Traces of powers of H for an Ising model with transverse fields on some sites on two triangles that share a side

Each site has a spin ½ with Pauli matrices X, Y, Z, and a string is a product of these. From symmetries and four moments of the spectrum, bound the lowest eigenvalue E₀ of
  (a) H = −2Z₁Z₂ − 2Z₁Z₃ − 2Z₂Z₃ − 2Z₂Z₄ − 2Z₃Z₄ − X₃
  (b) H = Z₁Z₂ + Z₁Z₃ + Z₂Z₃ + Z₂Z₄ + Z₃Z₄ − X₁ − 2X₂

Bounds are rounded outwards (lower ones down, upper ones up). Percentages come from the rounded numbers as printed.

(a) Let τ be the trace divided by 16, which picks out the constant term. Then τ(H) = 0 and τ(H²) = 4 + 4 + 4 + 4 + 4 + 1 = 21. The commuting pairs give
  2(−2Z₁Z₂)(−2Z₁Z₃) = 8Z₂Z₃
  2(−2Z₁Z₂)(−2Z₂Z₃) = 8Z₁Z₃
  2(−2Z₁Z₂)(−2Z₂Z₄) = 8Z₁Z₄
  2(−2Z₁Z₂)(−2Z₃Z₄) = 8Z₁Z₂Z₃Z₄
  2(−2Z₁Z₂)(−X₃) = 4Z₁Z₂X₃
  2(−2Z₁Z₃)(−2Z₂Z₃) = 8Z₁Z₂
  2(−2Z₁Z₃)(−2Z₂Z₄) = 8Z₁Z₂Z₃Z₄
  2(−2Z₁Z₃)(−2Z₃Z₄) = 8Z₁Z₄
  2(−2Z₂Z₃)(−2Z₂Z₄) = 8Z₃Z₄
  2(−2Z₂Z₃)(−2Z₃Z₄) = 8Z₂Z₄
  2(−2Z₂Z₄)(−2Z₃Z₄) = 8Z₂Z₃
  2(−2Z₂Z₄)(−X₃) = 4Z₂X₃Z₄
so H² = 21 + 16Z₂Z₃ + 8Z₁Z₃ + 16Z₁Z₄ + 16Z₁Z₂Z₃Z₄ + 4Z₁Z₂X₃ + 8Z₁Z₂ + 8Z₃Z₄ + 8Z₂Z₄ + 4Z₂X₃Z₄. Pairing equal strings, τ(H³) = −2·8 − 2·8 − 2·16 − 2·8 − 2·8 = −96 and τ(H⁴) = 21² + 16² + 8² + 16² + 16² + 4² + 8² + 8² + 8² + 4² = 1497.

By Samuelson's inequality, a value taken by a fraction w of a list is within √(variance·(1/w − 1)) of its mean. With w = 1/16, E₀ ≥ −√(21·15) = −3√35 ≥ −17.7483. But Z₁ and X₁X₂X₃X₄ commute with H and anticommute with each other, so every level is at least double. Then w = 1/8 and E₀ ≥ −7√3 ≥ −12.1244.

The same inequality holds for the spectrum of (H − 2)². For (H − a)², the mean is τ(H²) + a² and the variance is τ(H⁴) − τ(H²)² − 4aτ(H³) + 4a²τ(H²). Here the mean is 21 + 4 = 25 and the variance is 1497 − 441 + 768 + 336 = 2160. So (E₀ − 2)² ≤ 25 + √(2160·7) = 25 + 12√105, and E₀ ≥ −10.1641.

The best mixed state proportional to (H − b)² has as its energy the lower root of τ(H²)x² − τ(H³)x − τ(H²)². From 21x² + 96x − 441 = 0, E₀ ≤ −7.4066. To do better, start from the uniform mixture with Z₁Z₂ = Z₁Z₃ = Z₃Z₄ = 1. With c = cos θ and s = sin θ, U = exp(iθG/2) has U†PU = cP + i·sPG if P anticommutes with G. Apply U for
  G = Y₃Z₄, c₁ = 40/41, s₁ = −9/41
Only products of the fixed strings have nonzero means in the starting state, so ⟨Z₁Z₂⟩ = ⟨Z₂Z₄⟩ = 1, ⟨Z₁Z₃⟩ = ⟨Z₂Z₃⟩ = ⟨Z₃Z₄⟩ = c₁ = 40/41, ⟨X₃⟩ = −s₁ = 9/41. This gives ⟨H⟩ = −2 − 2·(40/41) − 2·(40/41) − 2 − 2·(40/41) − 9/41 = −413/41 ≤ −10.0731.

Hence −10.1641 ≤ E₀ ≤ −10.0731, a gap of 0.90% of the trial energy's depth below the spectrum's mean (at 0). Numerically (uncertified) E₀ ≈ −10.0828, so the lower bound has 89% of the slack.

(b) Here τ(H²) = 1 + 1 + 1 + 1 + 1 + 1 + 4 = 10. The commuting pairs give
  2(Z₁Z₂)(Z₁Z₃) = 2Z₂Z₃
  2(Z₁Z₂)(Z₂Z₃) = 2Z₁Z₃
  2(Z₁Z₂)(Z₂Z₄) = 2Z₁Z₄
  2(Z₁Z₂)(Z₃Z₄) = 2Z₁Z₂Z₃Z₄
  2(Z₁Z₃)(Z₂Z₃) = 2Z₁Z₂
  2(Z₁Z₃)(Z₂Z₄) = 2Z₁Z₂Z₃Z₄
  2(Z₁Z₃)(Z₃Z₄) = 2Z₁Z₄
  2(Z₁Z₃)(−2X₂) = −4Z₁X₂Z₃
  2(Z₂Z₃)(Z₂Z₄) = 2Z₃Z₄
  2(Z₂Z₃)(Z₃Z₄) = 2Z₂Z₄
  2(Z₂Z₃)(−X₁) = −2X₁Z₂Z₃
  2(Z₂Z₄)(Z₃Z₄) = 2Z₂Z₃
  2(Z₂Z₄)(−X₁) = −2X₁Z₂Z₄
  2(Z₃Z₄)(−X₁) = −2X₁Z₃Z₄
  2(Z₃Z₄)(−2X₂) = −4X₂Z₃Z₄
  2(−X₁)(−2X₂) = 4X₁X₂
so H² = 10 + 4Z₂Z₃ + 2Z₁Z₃ + 4Z₁Z₄ + 4Z₁Z₂Z₃Z₄ + 2Z₁Z₂ − 4Z₁X₂Z₃ + 2Z₃Z₄ + 2Z₂Z₄ − 2X₁Z₂Z₃ − 2X₁Z₂Z₄ − 2X₁Z₃Z₄ − 4X₂Z₃Z₄ + 4X₁X₂. Pairing equal strings, τ(H³) = 2 + 2 + 4 + 2 + 2 = 12 and τ(H⁴) = 10² + 4² + 2² + 4² + 4² + 2² + 4² + 2² + 2² + 2² + 2² + 2² + 4² + 4² = 224.

With w = 1/16, E₀ ≥ −√(10·15) = −5√6 ≥ −12.2475. But Z₃ and X₁X₂X₃X₄ commute with H and anticommute with each other, so every level is at least double. Then w = 1/8 and E₀ ≥ −√70 ≥ −8.3667.

The same inequality holds for the spectrum of (H − 2)². Here the mean is 10 + 4 = 14 and the variance is 224 − 100 − 96 + 160 = 188. So (E₀ − 2)² ≤ 14 + √(188·7) = 14 + 2√329, and E₀ ≥ −5.0907.

From 10x² − 12x − 100 = 0, E₀ ≤ −2.6186. To do better, take these blocks side by side (unnormalized, with Z = 1 on ↑):
  2|↑↑⟩ + 3|↑↓⟩ + |↓↑⟩ + |↓↓⟩ on sites 1 and 2, with ⟨X₁⟩ = 2/3, ⟨Z₁⟩ = 11/15, ⟨X₂⟩ = 14/15, ⟨Z₂⟩ = ⟨Z₁Z₂⟩ = −1/3
  |↓↑⟩ on sites 3 and 4, with ⟨Z₃⟩ = ⟨Z₃Z₄⟩ = −1, ⟨Z₄⟩ = 1
A term's mean is the product of its parts' means in the blocks. This gives ⟨H⟩ = −1/3 + (11/15)·(−1) + (−1/3)·(−1) − 1/3 − 1 − 2/3 − 2·(14/15) = −23/5 = −4.6.

Hence −5.0907 ≤ E₀ ≤ −4.6, a gap of 11% of the trial energy's depth below the spectrum's mean (at 0). Numerically E₀ ≈ −4.6056, so the lower bound has 99% of the slack.